Ground-state phase diagram of the Ising model on the triangular lattice

The infinite triangular lattice consists of the integer points (x, y), with metric R² = x² + xy + y². Each site has a spin σ = ±1, and H = Σ J σᵢσⱼ + Σ Y σᵢσⱼσₖσₗ, counting each pair once, with couplings labelled by symmetry class. Y acts on every image of the 4-site cluster (0,0), (2,0), (0,1), (1,1) (6 per site).

class | R² | example | pairs per site
1 | 1 | (0,0) to (1,0) | 3
3 | 4 | (0,0) to (2,0) | 3

Bound the ground-state energy per site, E₀, for all real J₁, J₃ and Y.

With spatial averages C = ⟨σᵢσⱼ⟩ and U = ⟨σᵢσⱼσₖσₗ⟩, the energy per site is E = 3J₁C₁ + 3J₃C₃ + 6YU. An inequality that holds in every state of a small cluster can be averaged over all the cluster's symmetry images. That makes it a linear constraint on these moments in any configuration, periodic or not. Below, a, b, c, … are the values on a cluster's sites, in order, and brackets give the classes of their pairs.

On the straight row a (0,0), b (1,0), c (2,0) [ab, bc in class 1; ac in 3], ⟨(a−b+c)²⟩ = 3 − 4C₁ + 2C₃ ≥ 1, as the sum is odd, so L₁ = 1 − 2C₁ + C₃ ≥ 0.
On the equilateral triangle a (0,0), b (2,0), c (0,2) [all pairs in class 3], (a+b+c)² ≥ 1 gives L₂ = 1 + 3C₃ ≥ 0.
On (0,0), (1,0), (0,1) [all pairs in class 1], (a+b+c)² ≥ 1 gives L₃ = 1 + 3C₁ ≥ 0.
On a (0,0), b (2,0), c (0,1), d (1,1), add these lines, whose means follow the arrows:
  −(ac + bd) → −2C₁
  abcd → U
Over 2⁴ states the least sum is −1, so L₄ = 1 − 2C₁ + U ≥ 0.
On the sites of L₄, add:
  −cd → −C₁
  −ab → −C₃
  abcd → U
Over 2⁴ states the least sum is −1, so L₅ = 1 − C₁ − C₃ + U ≥ 0.
On the sites of L₄, add:
  −cd → −C₁
  ab → C₃
  −abcd → −U
Over 2⁴ states the least sum is −1, so L₆ = 1 − C₁ + C₃ − U ≥ 0.
On the sites of L₄, add:
  cd → C₁
  −ab → −C₃
  −abcd → −U
Over 2⁴ states the least sum is −1, so L₇ = 1 + C₁ − C₃ − U ≥ 0.
On a (0,0), b (1,0), c (2,0), d (0,1), e (1,1), f (0,2), add:
  abef + acde + bcdf → 3U
Over 2⁶ states the least sum is −1, so L₈ = 1 + 3U ≥ 0.
On a (1,−1), b (2,−1), c (3,−1), d (0,0), e (1,0), f (2,0), g (3,0), k (−1,1), l (0,1), m (1,1), o (2,1), p (3,1), r (−1,2), s (0,2), t (1,2), u (2,2), v (−1,3), w (0,3), β (1,3), add:
  −2(ab + ad + ae + bc + cf + cg + dk + ef + el + fo + gp + kl + kr + ls + op + ot + pu + rv + st + sv + tβ + uβ + vw + wβ) − 4(em + fm + lm + mo + ms + mt) → −72C₁
  −(ac + ak + cp + kv + pβ + vβ) − 2(bl + bo + df + ds + eg + er + et + fs + fu + gt + lo + lw + ow + rt + su) → −36C₃
  2(bd + bg + dr + gu + rw + uw) − 2(bm + dm + gm + mr + mu + mw) → 0, in a further class 2, with R² = 3
  7(eflo + efls + efot + elst + fost + lost) + 5(bemo + bflm + dems + dflm + egmo + emrs + fgmt + fmtu + lmrt + lmtw + mosu + mosw) + 4(abfm + adlm + bcem + cgmo + dekm + fgmp + kmrs + lmrv + mouβ + mptu + mswβ + mtvw) + 3(acef + aekl + cfop + klsv + optβ + stvβ) + abdf + abdl + bceg + bcgo + dekr + dkrs + fgpu + gptu + lrvw + ouwβ + rtvw + suwβ → 180U
Over 2¹⁹ states the least sum is −72, so L₉ = 2 − 2C₁ − C₃ + 5U ≥ 0.

These enclose a polytope with 7 vertices. As E is linear, its least value at a vertex bounds E₀ from below.

vertex | k with Lₖ = 0 | C₁ | C₃ | U | E
I | 1, 4, 5, 6, 7 | 1 | 1 | 1 | 3J₁ + 3J₃ + 6Y
II | 3, 5, 7, 8, 9 | −1/3 | 1 | −1/3 | 3J₃ − J₁ − 2Y
III | 2, 3, 6, 7 | −1/3 | −1/3 | 1 | 6Y − J₁ − J₃
IV | 1, 2, 6 | 1/3 | −1/3 | 1/3 | J₁ − J₃ + 2Y
V | 2, 3, 8 | −1/3 | −1/3 | −1/3 | −J₁ − J₃ − 2Y
VI | 4, 5, 9 | 3/7 | 3/7 | −1/7 | (9J₁ + 9J₃ − 6Y)/7
VII | 1, 2, 4, 8, 9 | 1/3 | −1/3 | −1/3 | J₁ − J₃ − 2Y

Periodic structures realize these:
I: σ = +1 everywhere.
II: σ = −1 only where y ≡ 0 mod 2 (2-site cell).
III: σ = −1 only where x − y ≡ 0 mod 3 (3-site √3×√3 cell).
IV: σ = −1 only where y ≡ 0, 1 mod 4 (4-site cell).
V: σ = −1 only where x − y ≡ 0, 1 mod 4 (4-site cell).
VI: σ = −1 only where 2x − y ≡ 0 mod 7 (7-site √7×√7 cell).
VII: σ = −1 only where x − y ≡ 0, 1, 2, 3 mod 8 (8-site cell).

As all 7 are realized, the bound is always exact. A realized vertex is a ground state wherever no adjacent vertex (in brackets) is lower:
I: J₁ + 2Y ≤ 0 (II), J₁ + J₃ ≤ 0 (III), J₁ + 2J₃ + 2Y ≤ 0 (IV), J₁ + J₃ + 4Y ≤ 0 (VI), J₁ + 2J₃ + 4Y ≤ 0 (VII).
II: J₁ + 2Y ≥ 0 (I), 2Y ≥ J₃ (III), J₃ ≤ 0 (V), 4J₁ + 2Y ≥ 3J₃ (VI), J₁ ≥ 2J₃ (VII).
III: J₁ + J₃ ≥ 0 (I), J₃ ≥ 2Y (II), J₁ ≥ 2Y (IV), Y ≤ 0 (V).
IV: J₁ + 2J₃ + 2Y ≥ 0 (I), 2Y ≥ J₁ (III), Y ≤ 0 (VII).
V: J₃ ≥ 0 (II), Y ≥ 0 (III), J₁ ≥ 0 (VII).
VI: J₁ + J₃ + 4Y ≥ 0 (I), 3J₃ ≥ 4J₁ + 2Y (II), J₁ + 8J₃ + 4Y ≤ 0 (VII).
VII: J₁ + 2J₃ + 4Y ≥ 0 (I), 2J₃ ≥ J₁ (II), Y ≥ 0 (IV), J₁ ≤ 0 (V), J₁ + 8J₃ + 4Y ≥ 0 (VI).

The last table starts from the box in which each moment has its own range, and admits the Lₖ by cluster size. It counts the region's vertices and those that a structure realizes. The searches whose results were kept took 3 s.

inequalities | vertices | realized | relative volume
none | 8 | 1 | 8.22
up to 3 sites | 8 | 2 | 2.74
up to 4 sites | 9 | 5 | 1.28
up to 6 sites | 7 | 6 | 1.01
up to 19 sites | 7 | 7 | 1.00